Casimir bounds for a Heisenberg magnet on the infinite square-kagome lattice

Site i has spin sᵢ and spin vector Sᵢ (ħ = 1), for which its name also stands. Letters name the sites of a cell, subscripts give the cell's coordinates, and H is the sum of h over all translations. Enclose the ground-state energy per cell, e₀, for
  (a) h = a₀₀·b₀₀ + b₀₀·c₀₀ + c₀₀·d₀₀ + a₀₀·d₀₀ + 2a₀₀·f₀₀ + 2b₀₀·f₀₀ + 2c₁₀·f₀₀ + 2d₁₀·f₀₀ + 2b₀₀·g₀₀ + 2c₀₀·g₀₀ + 2a₀₁·g₀₀ + 2d₀₁·g₀₀, with spin 1/2 on sites a, b, c and d; 5/2 on sites f and g
  (b) h = −a₀₀·b₀₀ − b₀₀·c₀₀ − c₀₀·d₀₀ − a₀₀·d₀₀ + 3a₀₀·f₀₀ + 3b₀₀·f₀₀ + 3c₁₀·f₀₀ + 3d₁₀·f₀₀ + 3b₀₀·g₀₀ + 3c₀₀·g₀₀ + 3a₀₁·g₀₀ + 3d₀₁·g₀₀, with all spins 1/2

Bounds are rounded outwards (lower ones down, upper ones up). Percentages come from the rounded numbers as printed.

(a) Giving each term its own lowest eigenvalue, e₀ ≥ −31. Larger blocks can do better, and the addition of angular momenta solves some of them. Translates of a term count as the same term.

If the spins of two groups of sites add up to p ≥ q, the scalar product of their spin vectors is at least −q(p + 1). Allowing stars (a site with some of its neighbours), write h as the sum of the left sides in
  a₀₁·(g₀₀ + f₀₁) ≥ −(1/2)·6 = −3
  a₀₁·(g₀₀ + b₀₁ + d₀₁ + f₀₁) ≥ −(1/2)·7 = −7/2
  2b₀₀·(f₀₀ + g₀₀) ≥ −2·(1/2)·6 = −6
  c₁₀·(f₀₀ + g₁₀) ≥ −3
  c₁₀·(f₀₀ + b₁₀ + d₁₀ + g₁₀) ≥ −7/2
  2d₁₁·(g₁₀ + f₀₁) ≥ −6
The shared terms add up: 1 + 1 = 2 for a₀₁·g₀₀, a₀₀·f₀₀, c₁₀·f₀₀, c₀₀·g₀₀. So e₀ ≥ −25. Allowing fully connected groups gains nothing. Allowing bipartite blocks (two groups with every bond between them) gains nothing.

For an upper bound, take the state, repeated under the translations (x, y) with y even, with
  f₀₀ + g₁₀ (spin 5) and c₁₀ coupled to spin 9/2 up, with scalar product −3 and ⟨f₀₀ᶻ⟩ = ⟨g₁₀ᶻ⟩ = 27/11, ⟨c₁₀ᶻ⟩ = −9/22
  f₀₁ + g₀₁ (spin 5) and b₀₁ coupled to spin 9/2 up, with scalar product −3 and ⟨b₀₁ᶻ⟩ = −9/22, ⟨f₀₁ᶻ⟩ = ⟨g₀₁ᶻ⟩ = 27/11
  a₀₀ᶻ = a₀₁ᶻ = b₀₀ᶻ = c₀₁ᶻ = d₀₀ᶻ = d₀₁ᶻ = −1/2
In a group of sites at its largest spin p, Sᵢ acts as sᵢ/p times the group's spin, and an inner bond gives sᵢsⱼ. The moments follow from a rule: if spins p and q are coupled to total spin S with Sᶻ = S, the first has the mean z component [S(S+1) + p(p+1) − q(q+1)]/(2S + 2). A bond between separate factors of the state gives ⟨Sᵢᶻ⟩⟨Sⱼᶻ⟩. Two cells give e₀ ≤ [(−1/2)·(−1/2) + (−1/2)·(−9/22) + (−9/22)·(−1/2) + (−1/2)·(−1/2) + 2·(−1/2)·(27/11) + 2·(−1/2)·(27/11) + 2·(−3/2) + 2·(27/11)·(−1/2) + 2·(−1/2)·(27/11) + 2·(−3/2) + 2·(27/11)·(−1/2) + 2·(27/11)·(−1/2) + (−1/2)·(−9/22) + (−9/22)·(−1/2) + 1/4 + (−1/2)·(−1/2) + 2·(−1/2)·(27/11) + 2·(−3/2) + 2·(27/11)·(−1/2) + 2·(27/11)·(−1/2) + 2·(−3/2) + 2·(−1/2)·(27/11) + 2·(27/11)·(−1/2) + 2·(27/11)·(−1/2)]/2 = −218/11 ≤ −19.8181.

Hence −25 ≤ e₀ ≤ −19.8181, a gap of 26% of the trial energy's depth below the spectrum's mean (at 0).

(b) Term by term, e₀ ≥ −19.

Allowing stars, write h as the sum of the left sides in
  −a₀₀·b₀₀ ≥ −1/4
  −b₀₀·c₀₀ ≥ −1/4
  −c₀₀·d₀₀ ≥ −1/4
  −a₀₀·d₀₀ ≥ −1/4
  3f₀₀·(a₀₀ + b₀₀ + c₁₀ + d₁₀) ≥ −3·(1/2)·3 = −9/2
  3g₀₀·(b₀₀ + c₀₀ + a₀₁ + d₀₁) ≥ −9/2
So e₀ ≥ −10. Allowing fully connected groups gains nothing. Allowing bipartite blocks gains nothing.

For an upper bound, take the state, repeated in every cell, with
  g₀₀ and b₀₀ + c₀₀ + a₀₁ + d₀₁ (spin 2) coupled to spin 3/2 down, with scalar product −3/2 and ⟨b₀₀ᶻ⟩ = ⟨c₀₀ᶻ⟩ = ⟨a₀₁ᶻ⟩ = ⟨d₀₁ᶻ⟩ = −9/20, ⟨g₀₀ᶻ⟩ = 3/10
  f₀₀ᶻ = 1/2
This gives ⟨h⟩ = −(−9/20)·(−9/20) − 1/4 − (−9/20)·(−9/20) − 1/4 + 3·(−9/20)·(1/2) + 3·(−9/20)·(1/2) + 3·(1/2)·(−9/20) + 3·(1/2)·(−9/20) + 3·(−3/8) + 3·(−3/8) + 3·(−3/8) + 3·(−3/8) = −8.105.

Hence −10 ≤ e₀ ≤ −8.105, a gap of 23% of the trial energy's depth below the spectrum's mean (at 0).